A moment hierarchy for spins 1 on a 3×4 grid

All 12 sites have spin s = 1. H = Σ J Sᵢ·Sⱼ over 17 bonds:
J = 1 on 1–2, 1–5, 2–3, 2–6, 3–4, 3–7, 4–8, 5–6, 5–9, 6–7, 6–10, 7–8, 7–11, 8–12, 9–10, 10–11, 11–12
It has 531,441 states and 4 site symmetries. Enclose its ground-state energy E₀.

Bounds, including those in the coupled state's steps, are rounded outwards (lower ones down, upper ones up). Gaps and percentages come from the printed bounds.

Luttinger–Tisza. As a matrix, J + diag(μ) ⪰ 0 for μ = 2 on {1,4,9,12}, 3 on {2,3,5,8,10,11} and 4 on {6,7}. Then H + ½Σ μSᵢ² is a sum of squares, and E₀ ≥ −½Σ μ s(s+1) = −½(4×2×2 + 6×3×2 + 2×4×2) ≥ −34.000. With s² instead, unentangled states have ⟨H⟩ ≥ −17.000.

Or split H into solvable pieces and their symmetry images, and add up the minima. S(A) sums the spins on the sites A:
  0.5 S₆·S(2,5,7,10) ≥ −0.5×1×(4 + 1) = −2.5; likewise S₇·S(3,6,8,11)
  0.5 S₂·S(1,3,6) ≥ −0.5×1×(3 + 1) = −2; likewise S₃·S(2,4,7), S₁₀·S(6,9,11) and S₁₁·S(7,10,12)
  0.5 S₅·S(1,6,9) ≥ −0.5×1×(3 + 1) = −2; likewise S₈·S(4,7,12)
  0.5 S₁·S(2,5) ≥ −0.5×1×(2 + 1) = −1.5; likewise S₄·S(3,8), S₉·S(5,10) and S₁₂·S(8,11)
Pairs in several pieces get their full J: 2×0.5 = 1 on 1–2, 1–5, 2–3, 2–6, 5–6, 6–7 (and pairs equivalent by symmetry). So E₀ ≥ −2×2.5 − 4×2 − 2×2 − 4×1.5 = −23. Luttinger–Tisza's optimum would make 0.5 S₆·S(2,5,7,10) ≈ −4.0, below its minimum.

From above, couple spins of sizes a and b to c (a ⊗ b → c), step by step. In a coupled state Sᵢ acts as gᵢS(A) (projection theorem), with g = 1 at first. Joining A to B adds the energy K times the product S(A)·S(B), where K = Σ J gᵢgⱼ over the bonds between them:
  Align S(1,6,9) to 3: g = 1/3.
  Align S(4,7,12) to 3: g = 1/3.
  S(1,6,9) with S₅, 3 ⊗ 1 → 2: product (6 − 12 − 2)/2 = −4, K = 3×1×(1/3) = 1, energy −4; g scales by (12 − 4)/6 = 4/3 and −1/3.
  S(4,7,12) with S₈, 3 ⊗ 1 → 2: product (6 − 12 − 2)/2 = −4, K = 3×1×(1/3) = 1, energy −4; g scales by (12 − 4)/6 = 4/3 and −1/3.
  S(4,7,8,12) with S₁₀, 2 ⊗ 1 → 3: product (12 − 6 − 2)/2 = 2, K = 0, energy 0; g scales by (6 + 2)/12 = 2/3 and 1/3.
  S(4,7,8,10,12) with S₁₁, 3 ⊗ 1 → 2: product (6 − 12 − 2)/2 = −4, K = 2×1×(8/27) + 1×(1/3) = 25/27, energy −100/27; g scales by (12 − 4)/6 = 4/3 and −1/3.
  S₂ with S(4,7,8,10,11,12), 1 ⊗ 2 → 3: product (12 − 2 − 6)/2 = 2, K = 0, energy 0; g scales by (2 + 2)/12 = 1/3 and 2/3.
  S(2,4,7,8,10,11,12) with S₃, 3 ⊗ 1 → 2: product (6 − 12 − 2)/2 = −4, K = 1×(1/3) + 2×1×(64/243) = 209/243, energy −836/243; g scales by (12 − 4)/6 = 4/3 and −1/3.
  S(1,5,6,9) with S(2,3,4,7,8,10,11,12), 2 ⊗ 2 → 0: product (0 − 6 − 6)/2 = −6, K = 2×1×(4/9)×(4/9) + 1×(256/729)×(4/9) + 2×1×(32/81)×(4/9) = 5920/6561, energy < −5.413.
So E₀ ≤ −2×4 − 100/27 − 836/243 − 5.413 < −20.557, with S = 0.

Matrix-product states of spin 0 keeping 10, 30 and 100 multiplets (0.5 s) certify E₀ ≤ −21.684, −21.698 and −21.698. From below, minimize ⟨H⟩ over moments that obey ⟨O†O⟩ ≥ 0 for O in a growing span of operators, and two commutator conditions that any ground state meets. Quadratics are Sᵢ·Sⱼ, Sᵢ×Sⱼ and the symmetric traceless tensors SᵢᵃSⱼᵇ (also with i = j). Gaps are relative to the best trial energy, −21.698:
  the identity and the 12 spins, which is Luttinger–Tisza with the best μ (22 moments, <0.1 s): E₀ ≥ −34.000, gap 57%
  + quadratics on the 17 bonds (185 moments, <0.1 s): E₀ ≥ −22.185, gap 2.2%
  + quadratics on 39 pairs within distance 2 (483 moments, 0.4 s): E₀ ≥ −21.896, gap 0.91%
  + quadratics on all 66 pairs (621 moments, 0.6 s): E₀ ≥ −21.856, gap 0.73%
  + ⟨[H, Sᵢ·Sⱼ×Sₖ]⟩ = 0 (621 moments, 0.5 s): E₀ ≥ −21.842, gap 0.66%
  + ⟨[O†, [H, O]]⟩ ≥ 0 (621 moments, 3 s): E₀ ≥ −21.797, gap 0.46%
  + Sᵢ(Sⱼ·Sₖ) and Sᵢ·Sⱼ×Sₖ on connected sites (2405 moments, 8 s): E₀ ≥ −21.717, gap 0.088%
So −1.8098 ≤ E₀/12 ≤ −1.8081. Entanglement gains at least −17 + 21.698 = 4.698, and the enclosure's width, 0.019, is 0.40% of that.

The quadratics gain 12.144 in reaching −21.856. That bound falls to −22.625 (6% of the gain lost) without Sᵢ·Sⱼ, falls to −26.042 (34% of the gain lost) without Sᵢ×Sⱼ and barely changes without the tensors.

Uncertified mean ⟨Sᵢ·Sⱼ⟩ in the last relaxation (trial state in brackets), for 29 of the 66 pairs:
  distance 1: −1.417 (−1.413) on 4 pairs like 1–2, −1.349 (−1.349) on 4 pairs like 1–5, −1.175 (−1.177) on 2 pairs like 2–3, −1.201 (−1.201) on 4 pairs like 2–6, −1.176 (−1.176) on 2 pairs like 5–6, −1.145 (−1.142) on 6–7
  distance 2: 0.842 (0.845) on 4 pairs like 1–3
  distance 3: −0.852 (−0.857) on 2 pairs like 1–4
  distance 4: 0.716 (0.722) on 4 pairs like 1–8
  distance 5: −0.795 (−0.804) on 2 pairs like 1–12
The pieces' gap of 6.0% arises as the trial state's unrounded correlations give 0.5 S₆·S(2,5,7,10) ≈ −2.36 against −2.5, 0.5 S₂·S(1,3,6) ≈ −1.90 against −2, 0.5 S₅·S(1,6,9) ≈ −1.94 against −2 and 0.5 S₁·S(2,5) ≈ −1.38 against −1.5.

With ⟨H⟩ at most the trial energy, quadratics and commutators certify that in any ground state ⟨Sᵢ·Sⱼ⟩ on 6–7 is in [−1.24, −1.006], below the unentangled limit −1. Likewise S(S+1) ≤ 0.7, so the total spin is 0. As no loop is frustrated, Lieb–Mattis agrees.